One electron on the bare nuclei of cyanogen

The 4 nuclei of C₂N₂ are fixed by this idealized Z-matrix, in bohr and degrees:
N1
C2 N1 2.2
C3 C2 2.95 N1 180
N4 C3 2.2 C2 180
One nonrelativistic electron in ℝ³ has H = −½Δ − Σ Zᵢ/rᵢ in atomic units. We enclose the deepest levels of this ion, C₂N₂²⁵⁺.

Bounds are rounded outwards (lower ones down, upper ones up). Percentages come from the printed numbers.

Near a nucleus Z, the other 3 attract by Φ + U₁ + U₂ + …, where the multipole Uₗ has the angular mean square (Mₗrˡ)²/(2l+1), so M₁ is the field. Its 1s level should be near e = −Z²/2 − Φ. Distances are shown rounded, but all sums use them unrounded.
N1 and N4: Φ = 6/2.2 + 6/5.15 + 7/7.35 ≈ 4.845, so e ≈ −29.345. The fields at N1, 1.2 from C2, 0.23 from C3 and 0.13 from N4, combine to M₁ = 1.60; M₂ = 0.625 and M₃ = 0.267.
C2 and C3: Φ = 7/2.2 + 6/2.95 + 7/5.15 ≈ 6.575, so e ≈ −24.575. The fields at C2, 1.4 from N1, 0.69 from C3 and 0.26 from N4, combine to M₁ = 0.493; M₂ = 0.942 and M₃ = 0.210.

Cutting space into disjoint balls and their exterior, with Neumann conditions, lowers every level. For a nucleus alone in a ball of radius d, the slopes of hydrogen's regular s and p solutions at Zd give floors, in units of Z²: N (d = 0.8) has its first two levels above −0.503×49 and −0.181×49; C (d = 0.9) has its first two levels above −0.504×36 and −0.183×36. In C2's ball the others attract by at most Σ Z/(distance − 0.9) ≈ 7/1.3 + 6/2.05 + 7/4.25, which rounds up to 10.0. The exterior's potential is harmonic, so it is lowest on some ball's surface. For each ball, here are that attraction, the floors under its first two levels, and the floor under the potential on its surface.
ball | others | first | second | surface
N1, N4 | 6.8 | −31.5 | −15.7 | −15.6
C2, C3 | 10.0 | −28.2 | −16.6 | −16.7
So at most 4 levels lie under ρ = −16.7, set by C2's surface, and the ground energy is at least −31.5, against −338 for the united atom.

With that count, Temple's lower bound lies about σ²/(−16.7 − e) under the energy of a trial function with variance σ². A plain 1s has σ² ≈ M₁²/Z² + 9M₂²/2Z⁴ + 45M₃²/Z⁶. The factor 1 + Σ Uₗ(1/(lZ²) + r/((l+1)Z)), over l ≤ L, cancels those multipoles and gains about 9M₁²/4Z⁴ + 15M₂²/2Z⁶ + 525M₃²/8Z⁸.
N1 and N4: σ² ≈ 1.60²/49 + 0.625²/534 + 0.267²/2614 ≈ 0.053, and with every remainder bounded it is at most 0.053, costing 0.053/12.6 = 0.0042. Polarizing gains 0.0024 + 2.5×10⁻⁵ + 8.1×10⁻⁷, and leaves σ² ≤ 0.0011, 0.00010, 5.9×10⁻⁵ for L = 1, 2, 3.
C2 and C3: σ² ≈ 0.493²/36 + 0.942²/288 + 0.210²/1037 ≈ 0.0099, and with every remainder bounded it is at most 0.011, costing 0.011/7.88 = 0.0014. Polarizing gains 0.00042 + 0.00014 + 1.7×10⁻⁶, and leaves σ² ≤ 0.0034, 0.00013, 5.4×10⁻⁵ for L = 1, 2, 3.

Lehmann's method treats the 4 functions together: if (H−λ)(H−ρ) is negative on the span of m of them, m levels lie between λ and ρ. Terms between sites are bounded by Cauchy–Schwarz. This and Ritz's upper bounds take 0.3 s of interval arithmetic. The table has each level's enclosure without polarization, its widths before rounding as L grows, and the best enclosure.
level | near | L=0 | widths at L=1, 2, 3 | best | width/Φ
1 | N1/N4 | [−29.3489, −29.3447] | 8×10⁻⁵, 8×10⁻⁶, 4×10⁻⁶ | [−29.347133, −29.347128] | 0.0001%
2 | N1/N4 | [−29.3489, −29.3447] | 8×10⁻⁵, 8×10⁻⁶, 4×10⁻⁶ | [−29.347133, −29.347128] | 0.0001%
3 | C2/C3 | [−24.5767, −24.5749] | 0.0009, 0.0006, 0.0007 | [−24.5762, −24.5755] | 0.01%
4 | C2/C3 | [−24.5763, −24.5745] | 0.0009, 0.0006, 0.0007 | [−24.5756, −24.5749] | 0.01%

C2 and C3, 2.95 apart, have an element of H − e of at most 0.0008 between their functions, which limits the widths more than σ² does. Levels 3 and 4 aren't resolved, and differ by at most 0.0013. The balls' −31.5 was 7.3% too low.